The 6gπ level of LiH³⁺ at R = 12 bohr

An electron in ℝ³ has H = −½Δ − 3/r_A − 1/r_B in atomic units, with A and B fixed 12 apart. In ξ = (r_A+r_B)/12 and η = (r_B−r_A)/12, 6gπ has axial angular momentum m = 1, one node in ξ and 3 nodes in η. We enclose the 6gπ eigenvalue E.

Bounds are rounded outwards (lower ones down, upper ones up). Gaps and percentages come from the printed numbers, unless stated otherwise.

At R = 0 the level is the 6g state of charge 4, at −2/9. 3pπ, 4dπ, 5fπ and 6gπ never cross, so at large R they end at −1/2 (n = 3 on A), −9/32 (n = 4 on A), −9/50 (n = 5 on A) and −1/8 (n = 6 on A), 6gπ with parabolic numbers n₁ = 1, n₂ = 3.

With E = −(1/72)p², 2r_Ar_B(H−E) splits into
X = −∂(ξ²−1)∂ + 1/(ξ²−1) + p²(ξ²−1) − 48ξ on ξ > 1 and Y = −∂(1−η²)∂ + 1/(1−η²) + p²(1−η²) − 24η on |η| < 1.
Let α be X's second eigenvalue, and β Y's fourth. Both grow with p, and they cancel at the p of 6gπ. So any p and λ with α ≥ λ ≥ −β prove E ≥ −(1/72)p², and the reverse inequalities prove the reverse.

For a lower bound take p = 4.09 and λ = −31.9, and put ν = 48/2p = 2400/409 and x = 8.18(ξ−1). Expand in Laguerre functions, f = √x e^(−x/2) Σ cₖLₖ⁽¹⁾(x), whose squared norms go as the binomials C(k+1,1). X is the diagonal 16.36(k+1) − ν(ν−1) − 48, plus D†D with D = x d/dx + x/2 − 1991/409, minus 4.09/(x+16.36). D†D is a sum of squares that link neighbouring k. The last term is −1/4 plus more squares, since f²x/(x+16.36) is the minimum of (f−d)² + xd²/16.36 over a second series d with coefficients dₖ. Dropping the squares that reach k ≥ 4 can only lower X + 31.9. It leaves a diagonal tail ≥ 36.8 and this form, exact in the proof and rounded here:
−28.56c₀² − 24.39c₁² + 12.49c₂² + 82.10c₃² + (4.368c₀ + 2c₁)² + 2(3.368c₁ + 3c₂)² + 3(2.368c₂ + 4c₃)² + 0.25(c₀ − d₀)² + 0.5(c₁ − d₁)² + 0.75(c₂ − d₂)² + (c₃ − d₃)² + 0.03056(d₀ − d₁)² + 0.09169(d₁ − d₂)² + 0.1834(d₂ − d₃)².
Gaussian elimination, here and below on the exact form, gives the pivots 0.281 (d₀), −9.45 (c₀), 0.619 (d₁), 10.4 (c₁), 1.01 (d₂), 8.55 (c₂), 1.15 (d₃), 36.3 (c₃). Each negative one counts an eigenvalue under λ, and with one negative pivot, α ≥ −31.9.

On series Σ (2l+1)uₗPₗ⁽¹⁾(η) of associated Legendre functions, Y − 31.9 has the form Σ C(l+1,2)[(2l+1)(l²+l−55.9)uₗ² + 24(l+2)(uₗ−uₗ₊₁)² + 16.7281(l+2)(l+3)(uₗ−uₗ₊₂)²/(2l+3)]. Dropping the squares that reach l ≥ 10 leaves a tail ≥ 54.1 and this symmetric 9×9 band matrix:
l | diagonal | to l+1 | to l+2 | pivot
1 | −49.55 | −72 | −40.15 | −49.6
2 | −245.1 | −288 | −143.4 | −141
3 | −461.1 | −720 | −334.6 | −53.1
4 | −288.9 | −1440 | −638.7 | 4295
5 | 1102 | −2520 | −1081 | 2599
6 | 5082 | −4032 | −1686 | 2988
7 | 13683 | −6048 | −2480 | 4934
8 | 26227 | −8640 | – | 9371
9 | 40275 | – | – | 20738
With 3 negative pivots, β ≥ 31.9 and E ≥ −(1/72)(4.09)² ≥ −0.2324.

For an upper bound keep every square, but set the coefficients with k ≥ 4 or l ≥ 10 to zero, which can only raise α and β. At p = 4.05, λ = −32 and ν = 160/27, X + 32 gives
−29.24c₀² − 26.08c₁² + 9.478c₂² + 77.44c₃² + (4.426c₀ + 2c₁)² + 2(3.426c₁ + 3c₂)² + 3(2.426c₂ + 4c₃)² + 4(1.426c₃)² + 0.25(c₀ − d₀)² + 0.5(c₁ − d₁)² + 0.75(c₂ − d₂)² + (c₃ − d₃)² + 0.03086(d₀ − d₁)² + 0.09259(d₁ − d₂)² + 0.1852(d₂ − d₃)² + 0.3086d₃²,
with pivots 0.281 (d₀), −9.62 (c₀), 0.620 (d₁), 9.59 (c₁), 1.01 (d₂), 1.49 (c₂), 1.45 (d₃), −437 (c₃), so α < −32. Y − 32 gives Σ C(l+1,2)[(2l+1)(l²+l−56)uₗ² + 24(l+2)(uₗ−uₗ₊₁)² + 16.4025(l+2)(l+3)(uₗ−uₗ₊₂)²/(2l+3)]:
l | diagonal | to l+1 | to l+2 | pivot
1 | −50.63 | −72 | −39.37 | −50.6
2 | −249.4 | −288 | −140.6 | −147
3 | −472.6 | −720 | −328.1 | −75.8
4 | −313.1 | −1440 | −626.3 | 3094
5 | 1058 | −2520 | −1060 | 2312
6 | 5010 | −4032 | −1653 | 2443
7 | 13571 | −6048 | −2431 | 2350
8 | 29552 | −8640 | – | −10091
9 | 56661 | – | – | 88007
With 4 negative pivots, β < 32 and E < −0.2278.

Keeping N Laguerre and L Legendre terms, and tuning p, gives these bounds on E. The spreads are the distances between the two bounds on α, and on β, at the true p.
N | L | α spread | β spread | lower | upper | gap/(−E) | time
0 | 0 | – | – | −0.768 | none | – | 6 ms
3 | 5 | 1 | 13 | −0.291 | −0.211 | 35% | 10 ms
3 | 7 | 1 | 2 | −0.244 | −0.226 | 7.8% | 7 ms
4 | 9 | 0.03 | 0.07 | −0.23078 | −0.23024 | 0.23% | 8 ms
5 | 11 | 2×10⁻⁵ | 0.0005 | −0.2303261 | −0.2303232 | 0.0013% | 8 ms
5 | 13 | 2×10⁻⁵ | 1×10⁻⁶ | −0.23032352 | −0.23032336 | 6.9×10⁻⁵% | 8 ms
6 | 13 | 4×10⁻⁸ | 1×10⁻⁶ | −0.2303234261 | −0.2303234187 | 3.2×10⁻⁶% | 9 ms
The first row, with no squares, solves 8p + 24/p − 576/p² = 52.25. With long cuts but one whole group of squares omitted, the bound is −0.428 without 24(1−η) (86% too low), −0.315 without p²(1−η²) (37% too low), −0.289 without D†D (25% too low) and −0.23062 without the differences of the dₖ (0.13% too low).

Uncertified, the eigenfunctions of X and Y for 6gπ have ⟨ξ⟩ = 1.613, ⟨ξ²⟩ = 2.868, ⟨η⟩ = −0.277 and ⟨η²⟩ = 0.453. So ⟨1/r_A⟩ = (1/6)(1.613 − 0.277)/(2.868 − 0.453) = 0.0922, ⟨1/r_B⟩ = (1/6)(1.613 + 0.277)/(2.868 − 0.453) = 0.130. Their unrounded values give ⟨−½Δ⟩ = 0.177 and, by the virial theorem, dE/dR = 0.0045.

Changing the number of η nodes from 3, cuts that reach a gap of 0.01% before rounding give:
level | ξ, η nodes | p | N | L | E
3pπ | 1, 0 | 6.4 | 3 | 10 | [−0.57310, −0.57306]
4dπ | 1, 1 | 5.1 | 4 | 10 | [−0.35978, −0.35973]
5fπ | 1, 2 | 4.4 | 4 | 11 | [−0.27141, −0.27138]
6gπ | 1, 3 | 4.1 | 5 | 11 | [−0.23033, −0.23032]
7hπ | 1, 4 | 3.6 | 5 | 11 | [−0.18427, −0.18424]